Counting the bound states of the well (e^(−r) + 8e^(−10r))/r

In the continuum in three dimensions, H = −∇² + V(r) (ħ = 1, mass ½), with V(r) = −100(e^(−r) + 8e^(−10r))/r. For E = 0, −3000 and −13000, limit the number N(ℓ) of levels below E with angular momentum ℓ, and the total Σ(2ℓ + 1)N(ℓ).

Limits and their constants are rounded outwards to the digits shown (lower ones down, upper ones up), before being turned into whole counts; bounds on q may have an extra margin. The tables' limits and the percentages come from the printed numbers.

In t = ln r, N(ℓ) counts the levels of −d²/dt² − q below −λ², where λ = ℓ + ½ and q = r²(E − V). At E = 0, q = 100r(1 + 8e^(−9r))e^(−r), which peaks at r ≈ 0.14. As q ≤ 39.8 ≤ 6.5², only ℓ ≤ 5 can count (Hardy). Each nodal interval needs its own share of ∫q₊^p dt, where q₊ = max(q, 0) (Bargmann for p = 1, otherwise Glaser–Martin–Grosse–Thirring):
∫q₊ dt = 180, times 1/2, gives N ≤ 90.00/λ
∫q₊² dt = 656100/121 ≈ 5422.3, times 3/16, gives N ≤ 1017/λ³
∫q₊⁴ dt ≈ 6290100, times 945/8192, gives N ≤ 725700/λ⁷
∫√q₊ dt ≈ 38.320, times 2/π, gives N ≤ 24.40, as V is monotonic (Calogero–Cohn)
Solvable wells in t, with y ∝ r^b, give both limits. Pöschl and Teller's c + Ay/(1 + y)² has ⌈(√(A + b²/4) − 2√(λ² − c))/b − ½⌉ levels. A negative count means none. Interval arithmetic proves:
(a) Aimed at ℓ = 4, y = √(r/0.2) allows q ≥ −38.48 + 292y/(1 + y)², so N ≥ ⌈33.679 − 4√(λ² + 38.48)⌉.
(b) Aimed at ℓ = 0, y = (r/0.17)^(3/4) allows q ≥ −8.68 + 168y/(1 + y)², so N ≥ ⌈16.789 − 8√(λ² + 8.68)/3⌉.
(c) Aimed at ℓ = 4, y = (r/0.3)^(3/4) allows q ≤ 0.29 + 188y/(1 + y)², so N ≤ ⌈17.789 − 8√(λ² − 0.29)/3⌉ for λ² > 0.29.
(d) Aimed at ℓ = 0, y = r/0.28 allows q ≤ 260y/(1 + y)², so N ≤ ⌈15.633 − 2λ⌉.
The table has the three integral limits that depend on λ, which are to be rounded down, and the lettered ones, which are to be rounded up. Then come the range that all the limits prove, Calogero and Cohn's included, and the true N from a validated node count.
ℓ | p=1 | p=2 | p=4 | (a) | (b) | (c) | (d) | proved | N
0 | 180 | 8140 | 92900000 | 8.78 | 8.82 | none | 14.64 | 9–15 | 12
1 | 60.0 | 302 | 42500 | 8.15 | 7.97 | 14.06 | 12.64 | 9–13 | 10
2 | 36.0 | 65.1 | 1190 | 6.92 | 6.48 | 11.28 | 10.64 | 7–11 | 9
3 | 25.8 | 23.8 | 113 | 5.18 | 4.58 | 8.57 | 8.64 | 6–9 | 7
4 | 20.0 | 11.2 | 19.5 | 3.02 | 2.44 | 5.88 | 6.64 | 4–6 | 5
5 | 16.4 | 6.12 | 4.77 | 0.51 | 0.15 | 3.20 | 4.64 | 1–4 | 3
The total, 214, is bracketed by 9 + 27 + 35 + 42 + 36 + 11 = 160 and 15 + 39 + 55 + 63 + 54 + 44 = 270. For ℓ ≤ 5, Bargmann alone allows 1071, and all the integrals 520. Numerically, as λ rises from ½, N drops at λ ≈ 0.631, 1.360, 2.029, 2.650, 3.228, 3.768, 4.267, 4.731, 5.133, 5.507, 5.781 and 6.043. These have Σλ ≈ 45.128 and Σλ³ ≈ 1016.6, which are 50% and 99.96% of their Lieb–Thirring limits, 90.00 and 1017.

At E = −3000, q = 100r(−30r + e^(−r) + 8e^(−10r)), which peaks at r ≈ 0.052 and vanishes at 0.115. As q ≤ 21.56 ≤ 5.5², only ℓ ≤ 4 can count. The integrals are about 45.696, 664.25, 213300 and 15.240, so N ≤ 22.85/λ, 124.6/λ³, 24610/λ⁷ and 9.71.
Morse's c + A(2y − y²) has ⌈(√A − √(λ² − c))/|b| − ½⌉ levels.
(a) Aimed at ℓ = 0, y = r/0.052 allows q ≥ 21(2y − y²), so N ≥ ⌈4.082 − λ⌉.
(b) Aimed at ℓ = 3, y = (r/0.046)^(5/2) allows q ≤ 8.13 + 60y/(1 + y)², so N ≤ ⌈2.639 − 4√(λ² − 8.13)/5⌉ for λ² > 8.13.
(c) Aimed at ℓ = 0, y = (r/0.052)^(3/4) allows q ≤ 0.04 + 22(2y − y²), so N ≤ ⌈5.754 − 4√(λ² − 0.04)/3⌉.
ℓ | p=1 | p=2 | p=4 | (a) | (b) | (c) | proved | N
0 | 45.7 | 997 | 3160000 | 3.58 | none | 5.15 | 4–6 | 4
1 | 15.3 | 36.92 | 1450 | 2.58 | none | 3.78 | 3–4 | 3
2 | 9.14 | 7.98 | 40.4 | 1.58 | none | 2.44 | 2–3 | 2
3 | 6.53 | 2.91 | 3.83 | 0.58 | 1.02 | 1.10 | 1–2 | 1
4 | 5.08 | 1.37 | 0.66 | −0.42 | −0.14 | −0.24 | 0 | 0
The total, 30, is bracketed by 4 + 9 + 10 + 7 = 30 and 6 + 12 + 15 + 14 = 47.

At E = −13000, q = 100r(−130r + e^(−r) + 8e^(−10r)), which peaks at r ≈ 0.023 and vanishes at 0.0461. As q ≤ 10 ≤ 3.5², only ℓ ≤ 2 can count. The integrals are about 20.239, 135.17, 9269.9 and 10.026, so N ≤ 10.12/λ, 25.35/λ³, 1070/λ⁷ and 6.39.
(a) Aimed at ℓ = 0, y = r/0.023 allows q ≥ −0.02 + 9.9(2y − y²), so N ≥ ⌈2.646 − √(λ² + 0.02)⌉.
(b) Aimed at ℓ = 2, y = r/0.025 allows q ≤ 2.22 + 8(2y − y²), so N ≤ ⌈2.329 − √(λ² − 2.22)⌉ for λ² > 2.22.
(c) Aimed at ℓ = 0, y = r/0.034 allows q ≤ 0.01 + 15(2y − y²), so N ≤ ⌈3.373 − √(λ² − 0.01)⌉.
ℓ | p=1 | p=2 | p=4 | (a) | (b) | (c) | proved | N
0 | 20.3 | 203 | 137000 | 2.12 | none | 2.89 | 3 | 3
1 | 6.75 | 7.52 | 62.7 | 1.13 | 2.16 | 1.88 | 2 | 2
2 | 4.05 | 1.63 | 1.76 | 0.14 | 0.33 | 0.88 | 1 | 1
The total is exactly 3 + 6 + 5 = 14.